Handy–Bessis bounds for the well 0.5x⁶ + 2x⁵

A particle on the whole line has H = ½p² + V, with V = 0.5x⁶ + 2x⁵ and ħ = m = 1. Bound the lowest level, E₀.

Bounds, including derived ones, are rounded outwards (lower ones down, upper ones up). Widths come from the printed numbers.

The lowest state has no node, so μₜ = ∫xᵗψ dx are the moments of a positive measure. For a test function h, (H − E)h = R with
  R = −0.5h″ + (0.5x⁶ + 2x⁵ − E)h.
At E = E₀, ∫Rψ dx = 0. Taking h = xᵗ gives
  0.5μₜ₊₆ + 2μₜ₊₅ − Eμₜ − 0.5t(t − 1)μₜ₋₂ = 0
With μ₀ = 1, in terms of E, μ₁, μ₂, μ₃ and μ₅,
  μ₆ = 2E − 4μ₅
  μ₇ = −8E + 2Eμ₁ + 16μ₅
  μ₈ = 2 + 32E − 8Eμ₁ + 2Eμ₂ − 64μ₅
  μ₉ = −8 − 128E + 6μ₁ + 32Eμ₁ − 8Eμ₂ + 2Eμ₃ + 256μ₅

Their Hankel matrix must be positive. For instance,
  μ₄μ₆ − μ₅² = 2Eμ₄ − 4μ₄μ₅ − μ₅² ≥ 0
  μ₆μ₈ − μ₇² = 4E + 16E²μ₁ + 4E²μ₂ − 8μ₅ − 4E²μ₁² − 32Eμ₁μ₅ − 8Eμ₂μ₅ ≥ 0
Where that fails, some h has R > 0, which the integral above forbids at E₀. At E = −133,
  h = x⁴ + 13x³ + 62.8x² + 133.6x + 105.7
  h″ = 12x² + 78x + 125.6
  R = 0.5x¹⁰ + 8.5x⁹ + 57.4x⁸ + 192.4x⁷ + 320.05x⁶ + 211.4x⁵ + 133x⁴ + 1729x³ + 8346.4x² + 17729.8x + 13995.3
R is positive, with minimum 0.030 at x ≈ −3.35. As h > 0 too, the local energy E + R/h exceeds E, and E₀ > −133 (Barta).
At E = −120,
  h = x⁶ + 20x⁵ + 165.5x⁴ + 725.3x³ + 1775.7x² + 2303.27x + 1237.094
  h″ = 30x⁴ + 400x³ + 1986x² + 4351.8x + 3551.4
  R = 0.5x¹² + 12x¹¹ + 122.75x¹⁰ + 693.65x⁹ + 2338.45x⁸ + 4703.035x⁷ + 5345.087x⁶ + 4874.188x⁵ + 19845x⁴ + 86836x³ + 212091x² + 274216.5x + 146675.58
R is positive, with minimum 0.016 at x ≈ −3.03. Here h changes sign at x ≈ −3.66 and −2.90. Kept only where h < 0, so that hR < 0, the test function is a trial state of energy below E, so E₀ < −120.
The table has the best bounds found as more moments are used, each with an exactly checked h. Diagonalization guides the search for E. The interval's width is relative to the first excitation energy, E₁ − E₀ ≈ 18.4.

moments up to | matrix size | E₀ | width | seconds
x⁶ | 4 | ≥ −137.2 | — | 0.02
x⁸ | 5 | ≥ −137.2 | — | 0.02
x¹⁰ | 6 | ≥ −131.4 | — | 0.03
x¹² | 7 | [−131.1, −123.1] | 0.43 | 0.04
x¹⁴ | 8 | [−129.0, −124.9] | 0.22 | 0.05
x¹⁶ | 9 | [−128.4, −126.7] | 0.092 | 0.06
x²⁰ | 11 | [−127.76, −127.47] | 0.016 | 0.09
x²⁴ | 13 | [−127.691, −127.640] | 0.0028 | 0.1
x²⁸ | 15 | [−127.678, −127.6687] | 5.1×10⁻⁴ | 0.2
x³² | 17 | [−127.6729, −127.6711] | 9.8×10⁻⁵ | 0.2
x⁴⁰ | 21 | [−127.67193, −127.671789] | 7.7×10⁻⁶ | 1

Any positive factor may multiply both the measure and the test function, which changes the recursion. With moments up to x¹⁶, and factors scaled to the diagonalized state's size:

factor | E₀ | width
exp(−0.01x²) | [−128.4, −126.7] | 0.092
exp(−0.02x²) | [−128.3, −126.6] | 0.092
exp(−0.06x²) | [−128.3, −126.5] | 0.098
exp(−0.0004x⁴) | [−128.4, −126.7] | 0.092
exp(−0.001x⁴) | [−128.3, −126.7] | 0.087
exp(−0.003x⁴) | [−128.16, −126.6] | 0.085

With the factor exp(−0.003x⁴),
  R = −0.5h″ + 0.012x³h′ + (0.499928x⁶ + 2x⁵ + 0.018x² − E)h
  0.499928μₜ₊₆ + 2μₜ₊₅ + 0.006(2t + 3)μₜ₊₂ − Eμₜ − 0.5t(t − 1)μₜ₋₂ = 0
At E = −132,
  h = x⁶ + 10x⁵ + 30x⁴ + 30x³ + 140x² + 674x + 844.3
  h′ = 6x⁵ + 50x⁴ + 120x³ + 90x² + 280x + 674
  h″ = 30x⁴ + 200x³ + 360x² + 180x + 280
  R = 0.499928x¹² + 6.99928x¹¹ + 34.99784x¹⁰ + 74.99784x⁹ + 130.07992x⁸ + 617.731472x⁷ + 1904.0692104x⁶ + 3010.22x⁵ + 3950.88x⁴ + 3880.22x³ + 18315.1974x² + 88878x + 111307.6
R is positive, with minimum 0.15 at x ≈ −3.35. Also h > 0, so E₀ > −132.
At E = −123,
  h = x⁸ + 20x⁷ + 170x⁶ + 810x⁵ + 2440x⁴ + 5084.3x³ + 7795.8x² + 8265.87x + 4350.44
  h′ = 8x⁷ + 140x⁶ + 1020x⁵ + 4050x⁴ + 9760x³ + 15252.9x² + 15591.6x + 8265.87
  h″ = 56x⁶ + 840x⁵ + 5100x⁴ + 16200x³ + 29280x² + 30505.8x + 15591.6
  R = 0.499928x¹⁴ + 11.99856x¹³ + 124.98776x¹² + 744.94168x¹¹ + 2839.93832x¹⁰ + 7423.8239304x⁹ + 14204.2387024x⁸ + 22247.11985736x⁷ + 39749.68676832x⁶ + 108185.4322x⁵ + 297897.4236x⁴ + 617516.8761x³ + 944321.70792x² + 1001449.11x + 527308.32
R is positive, with minimum 0.020 at x ≈ −3.09. Here h changes sign at x ≈ −3.76 and −2.94, so E₀ < −123.

moments up to | E₀ with this factor | width | seconds
x⁶ | ≥ −137.2 | — | 0.02
x⁸ | [−137.0, 214.8] | 19 | 0.06
x¹⁰ | [−131.6, −15.1] | 6.3 | 0.05
x¹² | [−130.6, −121.9] | 0.47 | 0.05
x¹⁴ | [−129.2, −125.7] | 0.19 | 0.05
x¹⁶ | [−128.16, −126.6] | 0.085 | 0.06
x²⁰ | [−127.75, −127.49] | 0.014 | 0.09
x²⁴ | [−127.696, −127.651] | 0.0024 | 0.1
x²⁸ | [−127.678, −127.6695] | 4.6×10⁻⁴ | 0.2
x³² | [−127.6725, −127.6709] | 8.7×10⁻⁵ | 0.2
x⁴⁰ | [−127.67190, −127.671793] | 5.8×10⁻⁶ | 0.9

E₀ is concave in the coefficient of x⁶ in V, with slope ⟨x⁶⟩. The same method gives E₀ ≥ −129.022474 at 0.499 and E₀ ≥ −126.337626 at 0.501. The chords to E₀ ≤ −127.671793 at 0.5 put ⟨x⁶⟩ in [1334, 1351], and diagonalization gives 1342.

Let E* be the lowest level for V = 0.5x⁶ + x⁵. With test functions exp(−0.003x⁴) h,
  R = −0.5h″ + 0.012x³h′ + (0.499928x⁶ + x⁵ + 0.018x² − E)h
  0.499928μₜ₊₆ + μₜ₊₅ + 0.006(2t + 3)μₜ₊₂ − Eμₜ − 0.5t(t − 1)μₜ₋₂ = 0
  μ₆ = (125000E − 2250μ₂ − 125000μ₅)/62491
  μ₇ = (−15625000000E + 7811375000Eμ₁ + 281250000μ₂ − 234341250μ₃ + 15625000000μ₅)/3905125081
At E = −1,
  h = x⁶ + 3x⁵ − 2x⁴ − 5x³ + 10x² + 10x + 16
  h′ = 6x⁵ + 15x⁴ − 8x³ − 15x² + 20x + 10
  h″ = 30x⁴ + 60x³ − 24x² − 30x + 20
  R = 0.499928x¹² + 2.499784x¹¹ + 2.000144x¹⁰ − 4.49964x⁹ + 0.08928x⁸ + 15.23328x⁷ + 18.866848x⁶ + 18.73x⁵ − 16.58x⁴ − 34.7x³ + 22.288x² + 25x + 6
R is positive, with minimum 1.1 at x ≈ −0.356. Also h > 0, so E* > −1.
At E = 0.8,
  h = x⁶ + 4x⁵ − 20x⁴ − 60x³ + 200x² + 300x − 370
  h′ = 6x⁵ + 20x⁴ − 80x³ − 180x² + 400x + 300
  h″ = 30x⁴ + 80x³ − 240x² − 360x + 400
  R = 0.499928x¹² + 2.999712x¹¹ − 5.99856x¹⁰ − 49.99568x⁹ + 40.0756x⁸ + 350.2904x⁷ + 112.90664x⁶ − 376.44x⁵ + 9.4x⁴ + 17x³ − 46.66x² − 60x + 96
R is positive, with minimum 10 at x ≈ 0.801. Here h changes sign at x ≈ −2.16 and 0.883, so E* < 0.8.
Moments up to x⁴⁰ put E* in [−0.316591, −0.316571], and E* − E₀ in [127.355202, 127.355329].